BN¹¹⁺ at a bond length of 0.2: a lower bound from the local energy, built term by term

An electron moves around two fixed nuclei on the z axis: A, of charge 7, at z = −0.1, and B, of charge 5, at z = 0.1. Its distances are a from A and b from B. E is the ground-state energy. In atomic units, without the constant Coulomb energy between A and B,
  H = −∇²/2 + V, with V = −7/a − 5/b.
A large variational calculation gives E ≈ −49.7575 (computed), and the continuum starts at 0. The task is to prove a lower bound without a basis set.

Use the prolate spheroidal coordinates λ = 5(a + b) and μ = 5(a − b), and let p = λ² − μ², so that λ ≥ 1, −1 ≤ μ ≤ 1 and V = 20μ/p − 120λ/p. The lowest state is unique and has no nodes, so it is a function of λ and μ. With Δ = ∇²,
  |∇λ|² = 100(λ² − 1)/p, |∇μ|² = 100(1 − μ²)/p, ∇λ·∇μ = 0, Δλ = 200λ/p, Δμ = −200μ/p.

The local energy of φ = exp(−S) is
  W = Hφ/φ = V + ΔS/2 − |∇S|²/2.
For any state ψ of this form, integration by parts gives ⟨ψ|H − W|ψ⟩ = ∫|∇ψ − ψ∇φ/φ|²/2 ≥ 0, so E ≥ inf W (Barta's inequality). Here S must be finite inside the region. It may have cusps, but no kink across a surface, which would add a delta function to W. W is concave in the coefficients of S, so optimizing them is a convex problem with one constraint for each configuration, and only a few constraints are active. Adding a multiple of f to S changes W at the rate Δf/2 − ∇S·∇f. It can raise the best bound by at most its coefficient times the sum of these rates, weighted by the active constraints' Lagrange multipliers. Limits are for ε → 0⁺. Where W diverges, the constraint is that its leading coefficient is not negative, and the rates are those of that coefficient. The rates use the printed coefficients. Multipliers and optimized values are only computed. The multipliers add up to 1, apart from those where W diverges, and negligible ones are left out. “Proved” means that W ≥ the bound, with its denominators cleared, was verified rigorously for all configurations by Bernstein subdivision. Proved bounds are rounded down, and the gaps and their percentages come from the bounds and E as printed.

Start with S = αλ + βμ, for which
  W = −50α²(λ² − 1)/p − 50β²(1 − μ²)/p + 20(5α − 6)λ/p + 20(1 − 5β)μ/p.
With β = 0.2 and α = 1.2, E ≥ −72 is proved, which leaves a gap of 22 to the computed E.
At the optimum, the active constraints are:
  (1) λ = 3, μ = 1 (on the axis, 0.20 from B): W = −50α² + 75α/2 − 25β/2 − 85/2, multiplier 1
  (2) λ = 1, μ = ε − 1 (at A): εW → 50α + 50β − 70, multiplier 0.95
  (3) λ = 1 + ε, μ = 1 (at B): εW → 50α − 50β − 50, multiplier 0.7
Constraint (1) lies on μ = 1, where
  W = −50α² + 20(1 − 5β)/(λ² − 1) + 20(5α − 6)λ/(λ² − 1).

Each new term comes from a scan of simple ones, with constants sized from the variational wave function. Every candidate in turn is added, with all the coefficients roughly optimized, and one is picked by how much of the gap it closes, with a penalty for a long Δf. The other candidates shown are sampled afterwards, favouring those that gain, but leaving out any that beat it or nearly tie. Pairs of the candidates shown are tried too, though some may be skipped. A pair is kept only if it looks clearly better than those tried that include the term picked and have no tiny coefficient. The search also tries dropping a term that it added earlier, or changing any constant in it. These tries are reported only when they are adopted.

Round 1. About 50 candidates are tried for a term γf, including these:
  f = ln(3 − μ²), Δf = (200(3μ² − 1)/(3 − μ²) + 400(μ⁴ − μ²)/(3 − μ²)²)/p.
  f = μ², Δf = 200(1 − 3μ²)/p.
  f = ln(λ), Δf = 100(1/λ² + 1)/p.
One more from the sample is left out, because its weighted sum of rates is unreliable.
With all the coefficients optimized again:
  f | rates at (1), (2), (3) | weighted sum | best γ | bound
  ln(3 − μ²) | 13, 50, 50 | 96 | 0.42 | −52.6
  μ² | −25, −100, −100 | −190 | −0.16 | −51.6
  ln(λ) | −33, 50, 50 | 50 | no gain (meaning under about 1% of what is left to gain)
Keep μ², so that S = αλ + βμ + γμ².
With γ = −0.166, β = 0.23 and α = 0.94, E ≥ −51.62 is proved, which leaves a gap of 1.9.
At the optimum, the active constraints are:
  (1) λ = 1.67, μ = −0.53 (0.11 from A): multiplier 0.85
  (2) λ = 1.7, μ = 1 (on the axis, 0.070 from B): multiplier 0.15

Round 2. About 45 candidates are tried for a term δf, including these:
  f = μ⁴/λ², Δf = 600(2μ²/λ² − μ⁴/λ⁴ − 3μ⁴/λ²)/p.
  f = λ/(2 + λ), Δf = 400(1 + 2λ)/((2 + λ)³(λ² − μ²)).
  f = 1/λ, Δf = −200/(λ³p).
  f = ln(0.5 + λ), Δf = (200λ/(0.5 + λ) − 100(λ² − 1)/(0.5 + λ)²)/p.
  f = ln(λ).
With all the coefficients optimized again:
  f | rates at (1), (2) | weighted sum | best δ | bound
  μ⁴/λ² | 17, −36 | 9.1 | 0.0073 | −51.54
  λ/(2 + λ) | −3.0, −4.5 | −3.2 | −0.35 | −50.53
  1/λ | 15, 22 | 16 | 0.044 | −50.93
  ln(0.5 + λ) | −7.8, −12 | −8.4 | −0.13 | −50.59
  ln(λ) | −13, −20 | −14 | −0.070 | −50.71
Keep λ/(2 + λ), so that S = αλ + βμ + γμ² + δλ/(2 + λ).
With δ = −0.35, γ = −0.16, β = 0.224 and α = 0.983, E ≥ −50.57 is proved, which leaves a gap of 0.81.
At the optimum, the active constraints are:
  (1) λ = 2.07, μ = −0.53 (0.15 from A): multiplier 0.67
  (2) λ = 2, μ = 1 (on the axis, 0.10 from B): multiplier 0.19
  (3) λ = 1, μ = −0.52 (between A and B, 0.048 from A): multiplier 0.14
  (4) λ = 1 + ε, μ = 1 (at B): εW → 50α − 50β − 100γ + 100δ/9 − 50, multiplier 0.049
Constraint (3) lies on λ = 1, where
  W = 100γ + 20(45α + 10δ − 54)/(9(1 − μ²)) + 20(1 − 5β)μ/(1 − μ²) − 200γμ²/(1 − μ²) − 50(β + 2γμ)².

Round 3. About 40 candidates are tried for a term ηf, including these:
  f = 1/(4 + μ), Δf = (200μ/(4 + μ)² + 200(1 − μ²)/(4 + μ)³)/p.
  f = ln(5 + λ − μ), Δf = (200(λ + μ)/(5 + λ − μ) + 100(μ² − λ²)/(5 + λ − μ)²)/p.
  f = ln(2 − μ), Δf = (200μ/(2 − μ) − 100(1 − μ²)/(2 − μ)²)/p.
  f = 1/(1.3 + μ), Δf = (200μ/(1.3 + μ)² + 200(1 − μ²)/(1.3 + μ)³)/p.
With all the coefficients optimized again:
  f | rates at (1), (2), (3), (4) | weighted sum | best η | bound
  1/(4 + μ) | −0.082, 1.3, −0.29, 2 | 0.25 | 3.0 | −49.85
  ln(5 + λ − μ) | −5.0, −0.38, 15, 20 | −0.34 | no gain
  ln(2 − μ) | −3.8, 33, −21, 50 | 3.2 | 0.27 | −50.16
  1/(1.3 + μ) | 29, 6.3, 160, 9.5 | 43 | 0.0061 | −50.30
Keep 1/(4 + μ), so that S = αλ + βμ + γμ² + δλ/(2 + λ) + η/(4 + μ).
With η = 3, δ = −0.364, γ = −0.2089, β = 0.4222 and α = 0.9743, E ≥ −49.855 is proved, which leaves a gap of 0.098.
At the optimum, the active constraints are:
  (1) λ = 2.06, μ = −0.4 (0.17 from A): multiplier 0.641
  (2) λ = 2.07, μ = −1 (on the axis, 0.11 from A): multiplier 0.21
  (3) λ = 1, μ = −0.4 (between A and B, 0.060 from A): multiplier 0.07
  (4) λ = 1, μ = 0.69 (between A and B, 0.031 from B): multiplier 0.07
  (5) λ = 2.1, μ = 0.7 (0.14 from B): multiplier 0.009
Constraint (2) lies on μ = −1, where
  W = 100δλ/((2 + λ)(λ² − 1)) − 100δ/(2 + λ)² − 100δλ²/((2 + λ)²(λ² − 1)) + 100δλ/(2 + λ)³ + 20(45β − 90γ − 5η − 9)/(9(λ² − 1)) + 20(5α − 6)λ/(λ² − 1) − 50(α + δ/(2 + λ) − δλ/(2 + λ)²)².

Round 4. About 35 candidates are tried for a term ζf, including these:
  f = μ⁵, Δf = 1000(2μ³ − 3μ⁵)/p.
  f = 1/λ.
  f = μ³, Δf = 600(μ − 2μ³)/p.
  f = ln(5 + λ² − μ²), Δf = (400(λ² − μ² − λ⁴ + μ⁴)/(5 + λ² − μ²)² − 200(2 − 3λ² − 3μ²)/(5 + λ² − μ²))/p.
  f = ln(1.3 + μ), Δf = (100(μ² − 1)/(1.3 + μ)² − 200μ/(1.3 + μ))/p.
  f = μ⁴, Δf = 400(3μ² − 5μ⁴)/p.
  f = ln(5 + λ²), Δf = (200(3λ² − 1)/(5 + λ²) + 400(λ² − λ⁴)/(5 + λ²)²)/p.
With all the coefficients optimized again:
  f | rates at (1), (2), (3), (4), (5) | weighted sum | best ζ | bound
  μ⁵ | −13, 150, −62, 180, 23 | 32 | 0.0021 | −49.801
  1/λ | 15, 18, −120, −190, 16 | −8.2 | −0.0026 | −49.845
  μ³ | −24, 91, −110, 19, 1.2 | −2.6 | −0.0021 | −49.850
  ln(5 + λ² − μ²) | −12, −8.1, 24, 81, −12 | −2.2 | no gain
  ln(1.3 + μ) | −10, 100, −49, −79, −11 | 5.5 | 0.0057 | −49.828
  μ⁴ | 19, −120, 93, 110, 14 | 1.3 | no gain
  ln(5 + λ²) | −9.7, −13, 40, 64, −12 | −1.8 | −0.014 | −49.833
Keep μ⁵, so that S = αλ + βμ + γμ² + δλ/(2 + λ) + η/(4 + μ) + ζμ⁵.
With ζ = 0.002, η = 3.53, δ = −0.365, γ = −0.217, β = 0.4559 and α = 0.97362, E ≥ −49.803 is proved, which leaves a gap of 0.046.
At the optimum, the active constraints are:
  (1) λ = 2.06, μ = −0.66 (0.14 from A): multiplier 0.772
  (2) λ = 1, μ = 0.5 (between A and B, 0.050 from B): multiplier 0.15
  (3) λ = 2.1, μ = −1 (on the axis, 0.11 from A): multiplier 0.07
  (4) λ = 1, μ = −0.66 (between A and B, 0.034 from A): multiplier 0.008

Round 5. About 35 candidates are tried for a term κf, including these:
  f = μ⁴/λ².
  f = ln(5 + λ²).
  f = ln(1 + λ − μ), Δf = (200(λ + μ)/(1 + λ − μ) + 100(μ² − λ²)/(1 + λ − μ)²)/p.
  f = ln(1 + μ²), Δf = (200(1 − 3μ²)/(1 + μ²) + 400(μ⁴ − μ²)/(1 + μ²)²)/p.
  f = λ/(0.5 + λ), Δf = 400(2 + λ)/((1 + 2λ)³(λ² − μ²)).
  f = ln(1.3 + μ).
With all the coefficients optimized again:
  f | rates at (1), (2), (3), (4) | weighted sum | best κ | bound
  μ⁴/λ² | 9.9, 97, −4.4, 110 | 23 | 0.00017 | −49.800
  ln(5 + λ²) | −10.4, 44.4, −13.4, 59.1 | −1.8 | −0.014 | −49.782
  ln(1 + λ − μ) | −13.3, 115, −17.8, 31.7 | 6.0 | no gain
  ln(1 + μ²) | −6.0, −11, −29, −41 | −8.6 | −0.0019 | −49.786
  λ/(0.5 + λ) | −4.5, 30, −5.2, 39 | 0.97 | 0.023 | −49.791
  ln(1.3 + μ) | −0.92, −56, 98, −6.2 | −2.3 | −0.0012 | −49.799
Keep ln(5 + λ²), so that S = αλ + βμ + γμ² + δλ/(2 + λ) + η/(4 + μ) + ζμ⁵ + κ ln(5 + λ²).
With κ = −0.014, ζ = 0.002, η = 3.53, δ = −0.383, γ = −0.2169, β = 0.45584 and α = 0.98253, E ≥ −49.783 is proved, which leaves a gap of 0.026.
At the optimum, the active constraints are:
  (1) λ = 2.77, μ = −0.66 (0.21 from A): multiplier 0.48
  (2) λ = 1.31, μ = 0.51 (0.080 from B): multiplier 0.29
  (3) λ = 1.31, μ = −0.66 (0.065 from A): multiplier 0.19
  (4) λ = 2.8, μ = 0.5 (0.23 from B): multiplier 0.02
  (5) λ = 1.3, μ = −1 (on the axis, 0.030 from A): multiplier 0.02

Round 6. About 30 candidates are tried for a term νf, including these:
  f = ln(2 + λ − μ), Δf = (200(λ + μ)/(2 + λ − μ) + 100(μ² − λ²)/(2 + λ − μ)²)/p.
  f = ln(1 + μ²).
  f = μ⁴/λ².
  f = μ³.
  f = μ²/(1 + μ²), Δf = (200(1 − 3μ²)/(1 + μ²) + 200(7μ⁴ − 5μ²)/(1 + μ²)² + 800(μ⁴ − μ⁶)/(1 + μ²)³)/p.
Two more from the sample are left out, because their weighted sums of rates are unreliable.
With all the coefficients optimized again:
  f | rates at (1), (2), (3), (4), (5) | weighted sum | best ν | bound
  ln(2 + λ − μ) | −11.7, 23.5, 1.58, −12.2, −13.7 | 0.98 | no gain
  ln(1 + μ²) | −3.2, −7.2, −18, −1.0, −140 | −9.9 | −0.0019 | −49.7673
  μ⁴/λ² | 3.5, 35, 47, 2.0, −330 | 14 | 0.00017 | −49.7800
  μ³ | −7.9, 48, −45, 9.4, 430 | 10 | 0.0013 | −49.7737
  μ²/(1 + μ²) | −4.5, −19, −26, −3.4, −72 | −14 | −0.0012 | −49.7656
Keep μ²/(1 + μ²), so that S = αλ + βμ + γμ² + δλ/(2 + λ) + η/(4 + μ) + ζμ⁵ + κ ln(5 + λ²) + νμ²/(1 + μ²).
With ν = −0.00123, κ = −0.014, ζ = 0.002, η = 3.486, δ = −0.383, γ = −0.2155, β = 0.45338 and α = 0.9823, E ≥ −49.766 is proved, which leaves a gap of 0.0085.

In all, S = 0.9823λ + 0.45338μ − 0.2155μ² − 0.383λ/(2 + λ) + 3.486/(4 + μ) + 0.002μ⁵ − 0.014 ln(5 + λ²) − 0.00123μ²/(1 + μ²)
gives E ≥ −49.766. The gap is 0.038% of the first one, and 0.017% of the binding energy. Optimized, all the terms give −49.7656, and leaving out one that was added earlier would give:
  without μ²: −50.75
  without λ/(2 + λ): −50.26
  without 1/(4 + μ): −50.07
  without μ⁵: −49.828
  without ln(5 + λ²): −49.785